Ising model on the A15 lattice, with J₁, J₂, J₃, J₅ and h

The infinite A15 lattice has sites (0,0,0), (2,2,2) of type A and (0,2,−1), (2,−1,0), (2,1,0), (0,2,1), (−1,0,2), (1,0,2) of type B, repeated with periods (4,0,0), (0,4,0) and (0,0,4), with metric R² = x² + y² + z². Each site has a spin σ = ±1, and H = Σ J σᵢσⱼ − Σ h σᵢ, counting each pair once, with couplings labelled by symmetry class.

class | R² | example | pairs per site
1 | 4 | (2,−1,0) to (2,1,0), B–B | 3/4
2 | 5 | (0,0,0) to (2,1,0), A–B | 3
3 | 6 | (2,1,0) to (0,2,1), B–B | 3
5 | 13 | (0,0,0) to (2,3,0), A–B | 3

Bound the ground-state energy per site, E₀, for (J₁, J₂, J₃, J₅, h) = (12, −1, 3, 1, 8), (10, −4, 7, −1, 6), (8, −4, 2, −3, 1) and (8, 5, 5, 2, 7).

With spatial averages M = ⟨σ⟩ and C = ⟨σᵢσⱼ⟩, the energy per site is E = (3/4)J₁C₁ + 3J₂C₂ + 3J₃C₃ + 3J₅C₅ − (1/4)hM_A − (3/4)hM_B. An inequality that holds in every state of a small cluster can be averaged over all the cluster's symmetry images. That makes it a linear constraint on these moments in any configuration, periodic or not. Below, a, b, c, … are the values on a cluster's sites, in order, and brackets give the classes of their pairs. Each step adds a constraint that the last optimum violates, and minimizes E again. The steps were picked from a wider search, with the final certificate known.

For (12, −1, 3, 1, 8), E = −2M_A − 6M_B + 9C₁ − 3C₂ + 9C₃ + 3C₅. Term by term, E ≥ −32 at the moments (M_A, M_B, C₁, C₂, C₃, C₅) = (1, 1, −1, 1, −1, −1).
On the pair a (2,1,0), b (0,2,1) [types BB; in class 3], L₁ = ⟨(1−a)(1−b)⟩ = 1 − 2M_B + C₃ ≥ 0. It was −2 at the last optimum; now linear programming gives E ≥ −26 at (1, 0, −1, 1, −1, −1).
On (0,0,0), (2,3,0) [types AB; in class 5], L₂ = ⟨(1−a)(1−b)⟩ = 1 − M_A − M_B + C₅ ≥ 0. It was −1; now E ≥ −24 at (0, 0, −1, 1, −1, −1).
On the triangle a (2,−1,0), b (2,1,0), c (1,0,2) [types BBB; ab in class 1; ac, bc in 3], ⟨(a+b+c)²⟩ = 3 + 2C₁ + 4C₃ ≥ 1, as the sum is odd, so L₃ = 1 + C₁ + 2C₃ ≥ 0. It was −2; now E ≥ −17 at (−1/2, 1/2, −1, 1, 0, −1).
On (2,−1,0), (2,1,0) [types BB; in class 1], L₄ = ⟨(1−a)(1−b)⟩ = 1 − 2M_B + C₁ ≥ 0. It was −1; now E ≥ −15 at (0, 0, −1, 1, 0, −1).
On (2,−1,0), (0,0,0), (2,1,0) [types BAB; ac in 1; ab, bc in 2], (a−b+c)² ≥ 1 gives L₅ = 1 + C₁ − 2C₂ ≥ 0. It was −2; now E ≥ −12 at (0, 0, −1, 0, 0, −1).
On (0,0,0), (2,1,0), (2,3,0) [types ABB; bc in 1; ab in 2; ac in 5], (a+b+c)² ≥ 1 gives L₆ = 1 + C₁ + C₂ + C₅ ≥ 0. It was −1; now E ≥ −34/3 at (−1/3, 1/3, −1/3, 1/3, −1/3, −1).
On the tetrahedron a (2,−1,0), b (2,1,0), c (1,0,2), d (3,0,2) [types BBBB; ab, cd in 1; ac, ad, bc, bd in 3], ⟨(a+b+c+d−1)²⟩ = 5 − 8M_B + 4C₁ + 8C₃ ≥ 1, so L₇ = 1 − 2M_B + C₁ + 2C₃ ≥ 0. It was −2/3; now E ≥ −11 at (1, 0, −1, 0, 0, 0).
The certificate is E + 11 = 2L₂ + (5/2)L₃ + 2L₅ + L₆ + 2L₇ + (3/2)(1 + C₁), in which no term is negative. From above, a search of periodic cells suggests σ = −1 only where x − y − z ≡ 3 mod 4 (8-site cell). Per cell 6 of 6, 12 of 24, 12 of 24 and 12 of 24 pairs are antiparallel, which matches the optimum, so E₀ = −11.
Relative to the ordering energy (a uniformly random configuration’s energy minus this one’s), 11, the gap went 191%, 136%, 118%, 55%, 36%, 9.1%, 3.0%, 0, and dropping one constraint reopens it to 9.1% (L₂), 27% (L₃), 36% (L₅), 9.1% (L₆) or 3.0% (L₇). For general couplings the multipliers are h/4 on L₂, (6J₃ − h)/4 on L₃, (12J₅ − 12J₂ − h)/8 on L₅, (12J₅ − h)/4 on L₆, h/4 on L₇ and (6J₁ + 12J₂ − 12J₃ − 36J₅ + 3h)/8 on (1 + C₁). Varying h alone, the proof holds for 4 ≤ h ≤ 12.

For (10, −4, 7, −1, 6), E = −(3/2)M_A − (9/2)M_B + (15/2)C₁ − 12C₂ + 21C₃ − 3C₅. With L₁ to L₇, E ≥ −30 at (1, 0, 1, 1, −1, 1).
On (0,0,0), (2,1,0) [types AB; in class 2], L₈ = ⟨(1−a)(1+b)⟩ = 1 − M_A + M_B − C₂ ≥ 0. It was −1; now E ≥ −57/2 at (0, 0, 1, 1, −1, 1).
On (2,1,0), (0,2,1), (1,0,2) [types BBB; all pairs in class 3], (a+b+c)² ≥ 1 gives L₉ = 1 + 3C₃ ≥ 0. It was −2; now E ≥ −18 at (2/3, 1/3, 1/3, 2/3, −1/3, 1).
On the sites of L₂, L₁₀ = ⟨(1−a)(1+b)⟩ = 1 − M_A + M_B − C₅ ≥ 0. It was −1/3; now E ≥ −35/2 at (1/3, 1/3, 1/3, 2/3, −1/3, 1).
On the sites of L₆, (b+c−a)² ≥ 1 gives L₁₁ = 1 + C₁ − C₂ − C₅ ≥ 0. It was −1/3; now E ≥ −17 at (2/3, 1/3, 1/3, 2/3, −1/3, 2/3).
On a (2,−1,0), b (0,0,0), c (2,1,0), d (1,0,2), e (3,0,2) [types BABBB; ac, de in 1; ab, bc, bd in 2; ad, ae, cd, ce in 3; be in 5], ⟨(a−b+c+d+e)²⟩ = 5 + 4C₁ − 6C₂ + 8C₃ − 2C₅ ≥ 1, so L₁₂ = 2 + 2C₁ − 3C₂ + 4C₃ − C₅ ≥ 0. It was −4/3; now E ≥ −25/2 at (1, 1/3, 1/3, 1/3, −1/3, 1/3).
The certificate is E + 25/2 = (9/4)L₁ + (3/4)L₂ + (3/4)L₈ + (5/4)L₉ + (15/4)L₁₂. Take σ = −1 only where 2x + y + z ≡ 1, 3 mod 8 (16-site cell). Per cell 4 of 12, 16 of 48, 32 of 48 and 16 of 48 pairs are antiparallel, which matches the optimum, so E₀ = −25/2.
Relative to the ordering energy, 25/2, the gap went 140%, 128%, 44%, 40%, 36%, 0, and dropping one constraint reopens it to 12% (L₁), 4.0% (L₂), 2.7% (L₈), 20% (L₉) or 36% (L₁₂). The simpler choice of σ = −1 only where x − y − z ≡ 3 mod 4 (8-site cell) has moments (1, 0, −1, 0, 0, 0), so the certificate's nonzero terms are L₁ = 1 and L₉ = 1, and it lies (9/4)·1 + (5/4)·1 = 7/2 above the lower bound.

For (8, −4, 2, −3, 1), E = −(1/4)M_A − (3/4)M_B + 6C₁ − 12C₂ + 6C₃ − 9C₅. With L₁ to L₁₂, E ≥ −31/2 at (1/2, 1/2, 1, 1, 0, 1).
On (0,0,0), (2,1,0), (3,0,2) [types ABB; ab in 2; bc in 3; ac in 5], (b+c−a)² ≥ 1 gives L₁₃ = 1 − C₂ + C₃ − C₅ ≥ 0. It was −1; now E ≥ −89/8 at (1, 1/2, 0, 1/2, 0, 1/2).
The certificate is E + 89/8 = (1/2)L₄ + (43/32)L₅ + (1/4)L₁₀ + (115/32)L₁₁ + (9/32)L₁₂ + (39/8)L₁₃. Take σ = −1 only at (1,0,−2), (−2,−1,0), (2,5,0), (0,2,1), (3,0,2), (0,−2,3), with periods (4,4,4), (4,−4,4), (−4,4,4) (32-site cell). Per cell 12 of 24, 24 of 96, 48 of 96 and 24 of 96 pairs are antiparallel, which matches the optimum, so E₀ = −89/8.
Relative to the ordering energy, 89/8, the gap went 39%, 0, and dropping one constraint reopens it to 7.9% (L₅), 26% (L₁₁), 0.37% (L₁₂) or 39% (L₁₃). Dropping just L₄ or L₁₀ costs nothing. As C₃ = −(1/4)L₅ − (1/4)L₁₁ + (1/4)L₁₂, any configuration within ε of E₀ has −(8/43)ε ≤ C₃ ≤ (8/9)ε.

For (8, 5, 5, 2, 7), E = −(7/4)M_A − (21/4)M_B + 6C₁ + 15C₂ + 15C₃ + 6C₅. With L₁ to L₁₃, E ≥ −67/3 at (1, 1/9, −1/9, −1, −1/3, 1/9).
On the sites of L₈, L₁₄ = ⟨(1−a)(1−b)⟩ = 1 − M_A − M_B + C₂ ≥ 0. It was −10/9; now E ≥ −127/6 at (−1/3, 1/3, 1/3, −1, −1/3, −1/3).
On (0,0,0), (2,1,0), (0,2,1) [types ABB; ab, ac in 2; bc in 3], (a+b+c)² ≥ 1 gives L₁₅ = 1 + 2C₂ + C₃ ≥ 0. It was −4/3; now E ≥ −91/6 at (2/3, 0, −1/3, −1/3, −1/3, −1/3).
On the tetrahedron a (0,0,0), b (2,1,0), c (2,3,0), d (0,2,1) [types ABBB; bc in 1; ab, ad in 2; bd, cd in 3; ac in 5], ⟨(a+b+c+d−1)²⟩ = 5 − 2M_A − 6M_B + 2C₁ + 4C₂ + 4C₃ + 2C₅ ≥ 1, so L₁₆ = 2 − M_A − 3M_B + C₁ + 2C₂ + 2C₃ + C₅ ≥ 0. It was −2/3; now E ≥ −14 at (1, −1/3, −1/3, −1/3, −1/3, −1/3).
On the sites of L₁₂, ⟨(a+b+c+d+e)²⟩ = 5 + 4C₁ + 6C₂ + 8C₃ + 2C₅ ≥ 1, so L₁₇ = 2 + 2C₁ + 3C₂ + 4C₃ + C₅ ≥ 0. It was −4/3; now E ≥ −151/12 at (−1/6, 1/6, 2/3, −1/3, −1/3, −1).
On the sites of L₁₃, (a+b+c)² ≥ 1 gives L₁₈ = 1 + C₂ + C₃ + C₅ ≥ 0. It was −2/3; now E ≥ −91/8 at (1/2, 0, 0, −1/2, 0, −1/2).
The certificate is E + 91/8 = (5/16)L₆ + (53/32)L₁₅ + (7/4)L₁₆ + (63/32)L₁₇ + (63/32)L₁₈. Take σ = −1 only at (1,0,−2), (2,2,−2), (−2,−1,0), (0,0,0), (4,0,0), (0,4,0), (2,5,0), (0,2,1), (2,−2,2), (3,0,2), (−2,2,2), (2,2,2), (0,−2,3), (0,0,4), with periods (4,4,4), (4,−4,4), (−4,4,4) (32-site cell). Per cell 12 of 24, 72 of 96, 48 of 96 and 72 of 96 pairs are antiparallel, and the moments are (−1, 1/2, 0, −1/2, 0, −1/2), so E₀ = −91/8.
Relative to the ordering energy, 91/8, the gap went 96%, 86%, 33%, 23%, 11%, 0, and dropping one constraint reopens it to 5.5% (L₆), 16% (L₁₅), 15% (L₁₆), 23% (L₁₇) or 11% (L₁₈). The simpler choice of σ = −1 only where 3y + z ≡ 0, 1, 3, 4 mod 8 (16-site cell) has moments (−1, 1/3, 1/3, −1/3, −1/3, −1/3), so the certificate's nonzero terms are L₆ = 2/3 and L₁₆ = 2/3, and it lies (5/16)·(2/3) + (7/4)·(2/3) = 11/8 above the lower bound.

The searches whose results were kept took 1 s.